Lowest level of a polyomino of 15 squares with free, attractive and hard walls

A B C · D ·
E F G H I J
K L M N O ·

In the union of these 15 unit squares, a particle has the energy ∫|∇ψ|² + ∮αψ², so that ∂ψ/∂n + αψ = 0 on the boundary. Here α = ∞ (hard, ψ = 0) along the right of O; α = −1 along the left of AEK and the right of J; and α = 0 (free, or Neumann) on every other wall. Bound the lowest eigenvalue λ, in the continuum, and decide its sign. How does λ respond to a change of one wall?

Bounds are rounded outwards (lower ones down, upper ones up). Gaps come from the printed numbers.

Along a straight run of squares, the energy per unit probability is at least the lowest level of an interval with the same length and end coefficients.

direction | runs | length | α at the ends | level ≥
along x | ABC | 3 | −1, 0 | −1.0097
along x | D | 1 | 0, 0 | 0
along x | EFGHIJ | 6 | −1, −1 | −1.0097
along x | KLMNO | 5 | −1, ∞ | −0.9999
along y | AEK, BFL, CGM, DIO | 3 | 0, 0 | 0
along y | HN | 2 | 0, 0 | 0
along y | J | 1 | 0, 0 | 0

No square's two runs are cheaper than A's, so slicing gives λ ≥ −1.0097.

From above, try a piecewise bilinear ψ with these corner values:

19  7  3  2  0  0  ·
19  7  3  1  0  0  0
19  7  3  1  0  0  0
19  7  3  1  0  0  ·

Summed over A to O, ∫|∇ψ|² = (864 + 96 + 16 + 0 + 864 + 96 + 24 + 6 + 0 + 0 + 864 + 96 + 24 + 6 + 0)/6 = 1478/3 and ∫ψ² = (6516 + 948 + 190 + 0 + 6516 + 948 + 156 + 12 + 0 + 0 + 6516 + 948 + 156 + 12 + 0)/36 = 11459/18. The integral of ψ² is 1083 where α = −1. So λ ≤ −1518/1637 ≤ −0.9273.

Hersch's method gives each shared edge its own number p, and adds p∫ψ² over that edge to the energy on one side and −p∫ψ² on the other, which changes nothing in total. Each square then separates into intervals with these Robin coefficients at their ends (α at walls), and λ is at least the lowest square's level. The table gives each interval's two coefficients and its ground state, with rounded constants and coordinates measured within the square, and adds up the exact levels, each rounded down.

square | x ends: ground state | y ends: ground state | level ≥
A | (−1, 0.985): cosh(1.00(1−x) + 2.4) | (0.002, 0): cos(0.0447(1−y)) | −1.0048 + 0.0019 = −1.0029
B | (−0.985, 0.863): cosh(1.01(1−x) + 1.3) | (0.009, 0): cos(0.0947(1−y)) | −1.0107 + 0.0089 = −1.0018
C | (−0.863, 0): cosh(1.09(1−x)) | (0.187, 0): cos(0.419(1−y)) | −1.1780 + 0.1759 = −1.0021
D | (0, 0): 1 | (−0.763, 0): cosh(1.00(1−y)) | −1.0024
E | (−1, 0.99): cosh(1.00(1−x) + 2.6) | (0.002, −0.002): exp(0.002y) | −1.0032 − 0.0001 = −1.0033
F | (−0.99, 0.924): cosh(1.00(1−x) + 1.6) | (0.009, −0.009): exp(0.009y) | −1.0015 − 0.0001 = −1.0016
G | (−0.924, 1.025): sinh(0.905(1−x) + 1.4) | (0.018, −0.187): cosh(0.427y + 0.042) | −0.8199 − 0.1826 = −1.0025
H | (−1.025, 0.996): cosh(1.03(1−x) + 2.1) | (0.058, 0): cos(0.239(1−y)) | −1.0595 + 0.0568 = −1.0027
I | (−0.996, −0.99): cosh(1.54(1−x) − 0.77) | (0.775, 0.763): cos(1.17y − 0.59) | −2.3625 + 1.3596 = −1.0029
J | (0.99, −1): cosh(1.00x + 2.6) | (0, 0): 1 | −1.0032
K | (−1, 0.996): cosh(1.00(1−x) + 3.0) | (0, −0.002): cosh(0.0447y) | −1.0013 − 0.0021 = −1.0034
L | (−0.996, 0.989): cosh(0.997(1−x) + 2.8) | (0, −0.009): cosh(0.0950y) | −0.9943 − 0.0091 = −1.0034
M | (−0.989, 0.974): cosh(0.991(1−x) + 2.4) | (0, −0.018): cosh(0.135y) | −0.9830 − 0.0182 = −1.0012
N | (−0.974, 0.993): sinh(0.971(1−x) + 2.2) | (0, −0.058): cosh(0.243y) | −0.9426 − 0.0592 = −1.0018
O | (−0.993, ∞): sin(0.145(1−x)) | (0, −0.775): cosh(1.01y) | 0.0209 − 1.0228 = −1.0019

Hence λ ≥ −1.0034, set by K and L. Subdividing tightens this. Each row below uses the optimal p on its grid for the lower bound, and Rayleigh–Ritz with piecewise biquadratic functions for the upper one. The best trial state's kinetic energy is 0.988. Graded parts grow as 1:3:5:… from both ends.

parts per side | numbers p | functions | lower | upper | gap/kinetic energy | time
1 | 20 | 78 | −1.0030 | −1.0012 | 0.18% | 9 ms
2 equal | 100 | 276 | −1.00275 | −1.00248 | 0.027% | 20 ms
4 graded | 440 | 1032 | −1.002658 | −1.002576 | 0.0083% | 50 ms
8 graded | 1840 | 3984 | −1.002624 | −1.002600 | 0.0024% | 0.2 s
16 graded | 7520 | 15648 | −1.0026131 | −1.0026047 | 0.00085% | 0.9 s

The attraction pulls λ below zero, which the bilinear trial state is the first to prove.

With a single wall changed, the same two methods give these enclosures of λ, for seven of the twelve walls.

wall | α | lower | upper
right of O | ∞ → 0 | −1.003 | −1.002
left of AEK | −1 → 0 | −0.717 | −0.697
right of J | −1 → 0 | −1.003 | −1.002
top of J | 0 → ∞ | −1.003 | −1.002
right of D | 0 → ∞ | −1.003 | −1.002
top of ABC | 0 → ∞ | −0.7293 | −0.7276
right of C | 0 → ∞ | −0.9955 | −0.9953